Replacing the long-range repulsion in an 11-dot piece of the triangular lattice by a short-range lower bound

The dots, with one orbital each, lie on a triangular grid:

 1   2   3
   4   5   6   7
     8   9  10
          11

The 20 nearest-neighbour bonds are 1–2–3, 4–5–6–7, 8–9–10–11, 1–4, 2–4, 2–5, 3–5, 3–6, 4–8, 5–8, 5–9, 6–9, 6–10, 7–10 and 9–11. The Hamiltonian is H = −t Σ hᵢⱼ + U Σ nᵢ↑nᵢ↓ + Σ Vᵢⱼnᵢnⱼ, where hᵢⱼ = Σσ (c†ᵢσ cⱼσ + h.c.) hops along a bond. Here t = 1 and U = 8, so energies are in units of t. The last sum has each pair of dots once. At r spacings apart, Vᵢⱼ is 3/r rounded to 0.01.

E₀ is the lowest energy of this finite extended Hubbard model with four electrons. How much of the repulsion can a short-range model keep, while staying below it as an operator?

Bounds are rounded outwards (lower ones down, upper ones up), and the uniform repulsion W is rounded down. Errors come from the printed numbers.

Up to one-body terms the repulsion is ½Σᵢⱼ Vᵢⱼnᵢnⱼ, with Vᵢᵢ = U. Some of its rows are:
dot 1: 8.00, 3.00, 1.50, 3.00, 1.73, 1.13, 0.83, 1.50, 1.13, 0.87, 0.83
dot 2: 3.00, 8.00, 3.00, 3.00, 3.00, 1.73, 1.13, 1.73, 1.50, 1.13, 1.00
dot 3: 1.50, 3.00, 8.00, 1.73, 3.00, 3.00, 1.73, 1.50, 1.73, 1.50, 1.13
dot 5: 1.73, 3.00, 3.00, 3.00, 8.00, 3.00, 1.50, 3.00, 3.00, 1.73, 1.50
dot 6: 1.13, 1.73, 3.00, 1.50, 3.00, 8.00, 3.00, 1.73, 3.00, 3.00, 1.73
dot 7: 0.83, 1.13, 1.73, 1.00, 1.50, 3.00, 8.00, 1.13, 1.73, 3.00, 1.50

Put xᵢ = nᵢ − ρᵢ, with ρ = (0.51, 0.42, 0.2, 0.42, 0.32, 0.31, 0.43, 0.2, 0.31, 0.45, 0.43) rounded from the symmetry-averaged density of H's numerical ground state and adjusted so that Σxᵢ = 0; all eigenvalues below are on such neutral vectors. If V − W is positive semidefinite on them, dropping ½x·(V − W)x can only lower the energy. This is Onsager's argument, and it leaves the repulsion W and a one-body potential. The simpler model's ground state, tried in the full H, also gives an upper bound. A uniform on-site W can be as large as V's least eigenvalue, 3.834, whose charge pattern is (0.00, 0.29, −0.34, −0.29, 0.00, 0.51, −0.18, 0.34, −0.51, 0.00, 0.18). With W = 3.83, the dropped term's mean in H's numerical ground state is spread over V's eigenvectors as follows.

eigenvalue v | ⟨x²⟩ along it | ½(v − 3.83)⟨x²⟩
3.834 | 0.3058 | 0.001
3.929 | 0.3420 | 0.017
4.322 | 0.3560 | 0.088
4.463 | 0.3380 | 0.107
4.703 | 0.3157 | 0.138
5.095 | 0.3207 | 0.203
6.272 | 0.2528 | 0.309
7.447 | 0.2078 | 0.376
8.431 | 0.1884 | 0.433
11.626 | 0.0708 | 0.276

A small semidefinite program then chooses, for each of two ranges, a W that is positive semidefinite on neutral vectors and makes that mean nearly least, and V − W ⪰ 0 is checked exactly after rounding. The table has one entry of each symmetry class where some W isn't 0.

dot or pair | V | W on-site | W up to one bond
1 | 8.00 | 4.71 | 6.81
2 | 8.00 | 3.87 | 6.18
3 | 8.00 | 4.16 | 5.43
5 | 8.00 | 3.91 | 5.26
6 | 8.00 | 3.29 | 5.55
7 | 8.00 | 5.20 | 6.15
10 | 8.00 | 3.66 | 6.31
1–2 | 3.00 | 0 | 1.68
2–3 | 3.00 | 0 | 1.03
2–4 | 3.00 | 0 | 1.38
2–5 | 3.00 | 0 | 0.87
3–5 | 3.00 | 0 | 0.70
3–6 | 3.00 | 0 | 0.93
5–6 | 3.00 | 0 | 0.88
6–7 | 3.00 | 0 | 1.08
6–9 | 3.00 | 0 | 0.84
6–10 | 3.00 | 0 | 1.13
7–10 | 3.00 | 0 | 1.40

Each interacting model's energy is certified by Cholesky factorization in every spin sector, in about 0.9 s. The best determinant found, which breaks spin symmetry with |n↑ − n↓| up to 0.51, gives 0.221, which is 0.867 above the last row's upper bound. Errors are measured from that bound, as shares of this correlation energy.

W | largest eigenvalue of V − W | dropped term's mean in H's state | Σ⟨nᵢ↑nᵢ↓⟩ in the simpler model | E₀ ≥ | E₀ ≤ | lower bound's error
none (Hartree) | 11.63 | 7.113 | 0.37 | −8.618 | 0.769 | 919%
uniform on-site | 7.80 | 1.948 | 0.16 | −2.764 | −0.431 | 244%
on-site | 7.50 | 1.552 | 0.16 | −2.362 | −0.443 | 198%
up to one bond | 2.31 | 0.376 | 0.13 | −1.037 | −0.631 | 45%
all of V | 0.00 | 0.000 | 0.12 | −0.647 | −0.646 | –

Cutting V off in the fluctuations x, while keeping the one-body potential, isn't safe. Taking U alone or U and the bonds' Vᵢⱼ as W leaves least eigenvalues of −4.17 and −4.33 in V − W, and gives energies of about 2.833 and −0.438, both above E₀.